The monomer–dimer gas on a three-dimensional net with coordination 3, 4 and 5

The infinite net has sites A to E in each cell (r₁,r₂,r₃). The bonds are A–B, A–E, A–E(0,0,−1), B–B(1,0,0), B–C, C–C(1,0,0), C–D, C–D(1,0,0), D–D(0,0,1), D–E(0,−1,0) and their translates, where a bare letter means cell 0. Dimers cover bonds, no two sharing a site, with activity z = 2. Bound the pressure p = lim (ln Z)/N per site.

Bounds are rounded outwards (lower ones down, upper ones up). Gaps and percentages come from the printed numbers.

By Heilmann–Lieb the matching polynomial's roots are real, with squares x ≤ 4(5 − 1) = 16. So p is the mean of g(x) = ½ ln(1 + 2x), whose derivatives alternate in sign. By Godsil, ⟨xᵏ⟩ counts closed walks of length 2k on the tree of self-avoiding paths.

From A, the paths of 1, 2, … steps number 3, 7, 22, 76, 250, and the closed walks of 2, 4, … steps 3, 3² + 3 + 2×2 = 16, 3³ + 2×3×7 + 3² + 2×2² + 22 = 108, then 854 and 7600.
From B, the paths of 1, 2, … steps number 4, 12, 38, 120, 388, and the closed walks of 2, 4, … steps 4, 4² + 2 + 2×3 + 4 = 28, 4³ + 2×4×12 + 2² + 2×3² + 4² + 38 = 236, then 2212 and 22292.
From C, the paths of 1, 2, … steps number 5, 19, 62, 194, 604, and the closed walks of 2, 4, … steps 5, 5² + 3 + 4×4 = 44, 5³ + 2×5×19 + 3² + 4×4² + 62 = 450, then 4930 and 56226.
From D, the paths of 1, 2, … steps number 5, 18, 60, 194, 604, and the closed walks of 2, 4, … steps 5, 5² + 4×4 + 2 = 43, 5³ + 2×5×18 + 4×4² + 2² + 60 = 433, then 4713 and 53735.
From E, the paths of 1, 2, … steps number 3, 8, 26, 88, 290, and the closed walks of 2, 4, … steps 3, 3² + 2×2 + 4 = 17, 3³ + 2×3×8 + 2×2² + 4² + 26 = 125, then 1087 and 10607.
With one ring of 3 bonds per cell, the mean first departs from that on the tree of all non-reversing paths at k = 3: 1358/5 − 6×1/5 = 1352/5.

For k = 0, 1, …, the moments mₖ = ⟨xᵏ⟩ begin 1, 4, 148/5, 1352/5, 13796/5, 30092, 1713436/5, 20103334/5. The means of (16 − x)xᵏ begin 12, 172/5, 1016/5, 7836/5, 70276/5, 693924/5.

A Gauss, Radau or Lobatto rule replaces the spectrum by a few weighted nodes with the same moments up to order K, fixing none, one or both ends of x's range as nodes. The others are the roots of a polynomial that is orthogonal under the weight which vanishes at those ends. The rule integrates a Hermite interpolant of g, whose remainder has one sign, so rules with a node at 0 give lower bounds and the others upper bounds.
K = 1: Lobatto gives (3/4) g(0) + (1/4) g(16), so p ≥ 0.437.
   Gauss gives g(4), so p ≤ 1.099.
K = 2: Radau gives (17/37) g(0) + (20/37) g(37/5), so p ≥ 0.745.
   Radau gives (180/197) g(43/15) + (17/197) g(16) ≈ 0.8713 + 0.1509, so p ≤ 1.023.
K = 3: Lobatto gives 0.3860 g(0) + 0.5770 g(254/43) + (321/8680) g(16) ≈ 0 + 0.7358 + 0.0647, so p ≥ 0.800.
   Gauss, from the roots of 85x² − 950x + 1284, gives 0.6978 g(1.573) + 0.30223 g(9.6035) ≈ 0.4962 + 0.4543, so p ≤ 0.951.
K = 4: Radau, from the roots of 321x² − 4739x + 13369, gives 0.2928 g(0) + 0.52385 g(3.7983) + 0.1833 g(10.96) ≈ 0 + 0.563 + 0.287, so p ≥ 0.850.
   Radau, from the roots of 53x² − 499x + 533, gives 0.62111 g(1.2284) + 0.3616 g(8.187) + 0.01730 g(16) ≈ 0.3852 + 0.5162 + 0.0302, so p ≤ 0.932.
K = 5: Lobatto, from the roots of 1517x² − 19837x + 48065, gives 0.2635 g(0) + 0.4982 g(3.212) + 0.2303 g(9.865) + 0.008024 g(16) ≈ 0 + 0.499 + 0.349 + 0.014, so p ≥ 0.862.
   Gauss, from the roots of 19573x³ − 354717x² + 1550097x − 993304, gives 0.49045 g(0.7711) + 0.38469 g(5.601) + 0.12486 g(11.75) ≈ 0.229 + 0.481 + 0.200, so p ≤ 0.910.
K = 6: Radau, from the roots of 248326x³ − 5355435x² + 32290093x − 48214557, gives 0.2163 g(0) + 0.41816 g(2.237) + 0.27387 g(7.093) + 0.091697 g(12.24) ≈ 0 + 0.355 + 0.373 + 0.148, so p ≥ 0.876.
   Radau, from the roots of 3292926x³ − 54453233x² + 211603771x − 114578867, gives 0.44903 g(0.64407) + 0.38907 g(4.9267) + 0.15820 g(10.966) + 0.0036992 g(16) ≈ 0.186 + 0.464 + 0.248 + 0.006, so p ≤ 0.904.

Gaps are relative to the last row's midpoint, p ≈ 0.889, and some odd K are skipped.
K | p ≥ | p ≤ | gap/p
6 | 0.876 | 0.904 | 3.1%
7 | 0.880 | 0.897 | 1.9%
8 | 0.884 | 0.895 | 1.2%
10 | 0.8874 | 0.8915 | 0.46%
12 | 0.8885 | 0.8902 | 0.19%
14 | 0.88900 | 0.88964 | 0.072%
15 | 0.88907 | 0.88948 | 0.046%
These rules and 15 exact moments took 9 s. The Mayer series begins 4 − 148/5 + 5408/15 − 27592/5 ≈ −5183, with growing terms. At K = 8, knowing only x ≤ 32 gives p ≤ 0.896, and having no ceiling p ≤ 0.897, which multiply the gap by 1.1 and 1.2.

The covered share of the sites is ρ = ⟨zx/(1 + zx)⟩. Its derivatives in x alternate too, and the rules without the top node are Padé approximants. These are the first few.
ρ ≤ 4z/(1 + 4z) ≤ 0.8889
ρ ≥ 20z/(5 + 37z) ≥ 0.5063
ρ ≤ (340z + 1284z²)/(85 + 950z + 1284z²) ≤ 0.8168
ρ ≥ (6420z + 47272z²)/(1605 + 23695z + 66845z²) ≥ 0.6382
ρ ≤ (391460z + 4197536z² + 4966520z³)/(97865 + 1773585z + 7750485z² + 4966520z³) ≤ 0.7705
K = 15 gives 0.7215 ≤ ρ ≤ 0.7241. The Bethe approximation, which ignores rings, gives p ≈ 0.89025, and that lies 0.087% of p above the upper bound.